Rydberg blockade on a 24-site patch of the honeycomb lattice, at detuning Δ = 0

24 atoms sit on a triangular grid of spacing 1 (dots are empty):
 .   .   1   2   .   .
   .   3   .   4   .
 .   .   5   6   .   .
   7   8   .   9  10
11   .  12  13   .  14
  15  16   .  17  18
 .   .  19  20   .   .
   .  21   .  22   .
 .   .  23  24   .   .
A radius of 1.3 blockades 29 pairs. No such pair may be doubly excited. In units of half the Rabi frequency, H = −Σ σˣᵢ − Δk on the allowed configurations, where k counts excited atoms and Δ = 0. Bound the lowest energy E₀.

Bounds, including those on Hψ/ψ, ⟨k⟩ and the cliques' levels, are rounded outwards (lower ones down, upper ones up). Widths come from the printed bounds.

Keeping the blockade only inside the cliques {1,3}, {2,4}, {5,6}, {7,8}, {9,10}, {11,15}, {12,13}, {14,18}, {16,19}, {17,20}, {21,23}, {22,24} enlarges the space, which can only lower the energy. Each clique is then a superatom whose drive grows as √size, with lowest level −√2 > −1.415, so E₀ ≥ −12×1.415 = −16.98.

Off-diagonal elements are ≤ 0, so E₀ ≥ min Hψ/ψ for any ψ > 0 (Barta). The N(k) configurations with k excitations leave at most F(k) atoms free to be excited. Take ψ = 0.71ᵏ. Then Hψ/ψ (last column) is lowest for an excited set that leaves the most free:
k | N | such a set | its free atoms | F | −k/0.71 − 0.71F ≥
0 | 1 | {} | {1…24} | 24 | −17.04
1 | 24 | {1} | {4…24} | 21 | −16.32
2 | 247 | {1,4} | {5,7…24} | 19 | −16.31
3 | 1430 | {1,4,5} | {7,9…24} | 17 | −16.3
4 | 5133 | {1,4,5,7} | {9,10,12…24} | 15 | −16.29
5 | 11,868 | {1,4,5,7,15} | {9,10,12,13,14,17…24} | 13 | −16.28
6 | 17,788 | {1,4,5,7,12,15} | {9,10,14,17…24} | 11 | −16.27
7 | 16,990 | {1,4,5,7,9,12,15} | {14,17…24} | 9 | −16.25
8 | 9958 | {1,4,5,7,9,12,14,15} | {17,19…24} | 7 | −16.24
9 | 3394 | {1,4,5,7,9,12,14,15,17} | {19,21,22,23,24} | 5 | −16.23
10 | 633 | {1,4,5,7,9,12,14,15,17,19} | {22,23,24} | 3 | −16.22
11 | 58 | {1,4,5,7,9,12,14,15,17,19,22} | {23} | 1 | −16.21
12 | 2 | {1,4,5,7,9,12,14,15,17,19,22,23} | {} | 0 | −16.91
So this ψ gives E₀ ≥ −17.04. From above, ψ = 0.6ᵏ weights the rows by N×0.36ᵏ, mostly k = 1 (2.7%), k = 2 (10.0%), k = 3 (20.7%), k = 4 (26.8%), k = 5 (22.3%), k = 6 (12.0%) and k = 7 (4.1%). The unrounded weights give ⟨k⟩ ≥ 4.129, so E₀ ≤ −(2/0.6)⟨k⟩ ≤ −13.76.

Now let ψ be any function of k. Barta gives E₀ ≥ −16.27 if every ratio r(k) = ψ(k+1)/ψ(k) has F(k)r(k) ≤ 16.27 − k/r(k−1). Rounding each down:
  r(0) = 16.27/24 → 0.677
  r(1) = (16.27 − 1/0.677)/21 → 0.704
  r(2) = (16.27 − 2/0.704)/19 → 0.706
  r(3) = (16.27 − 3/0.706)/17 → 0.707
  r(4) = (16.27 − 4/0.707)/15 → 0.707
  r(5) = (16.27 − 5/0.707)/13 → 0.707
  r(6) = (16.27 − 6/0.707)/11 → 0.707
  r(7) = (16.27 − 7/0.707)/9 → 0.707
  r(8) = (16.27 − 8/0.707)/7 → 0.707
  r(9) = (16.27 − 9/0.707)/5 → 0.708
  r(10) = (16.27 − 10/0.708)/3 → 0.715
  r(11) = (16.27 − 11/0.715)/1 → 0.885
and finally 16.27 − 12/0.885 ≈ 2.7 ≥ 0. This is a tridiagonal eigenproblem with squared off-diagonals (k+1)F(k) = 24, 42, 57, 68, 75, 78, 77, 72, 63, 50, 33, 12. Rayleigh's upper bound replaces F(k) by its mean (k+1)N(k+1)/N(k), giving 24, 2²×247/24 ≈ 41.2, 3²×1430/247 ≈ 52.1, 4²×5133/1430 ≈ 57.4, 5²×11868/5133 ≈ 57.8, 6²×17788/11868 ≈ 54.0, 7²×16990/17788 ≈ 46.8, 8²×9958/16990 ≈ 37.5, 9²×3394/9958 ≈ 27.6, 10²×633/3394 ≈ 18.7, 11²×58/633 ≈ 11.1, 12²×2/58 ≈ 4.97.

Barta's and Rayleigh's bounds, each optimized separately, with parameters counted after symmetry and widths relative to the 13.9078 that driving provably gains:
  ψ(k), from the two tridiagonal eigenvalues (12 parameters): [−16.2638, −13.7820], 18%
  a factor per excited atom (7 parameters, 0.2 s): [−16.9706, −13.8056], 23%
  × a function of k (18 parameters, 0.5 s): [−16.0742, −13.8141], 16%
  × a factor per free atom (25 parameters, 1 s): [−14.3027, −13.8964], 2.9%
  × pair factors at distance 2 in the blockade graph (33 parameters, 2 s): [−14.1950, −13.8978], 2.1%
  eigenvector (all 67,526 configurations, 0.3 s): [−13.9079, −13.9078]

Eigenvectors also give E₀ ≥ −12.8434 at Δ = −0.25 and −15.1011 at 0.25. By concavity in Δ, the ground state's ⟨k⟩ lies between 4(13.9078 − 12.8434) = 4.2576 and 4(15.1011 − 13.9078) = 4.7732.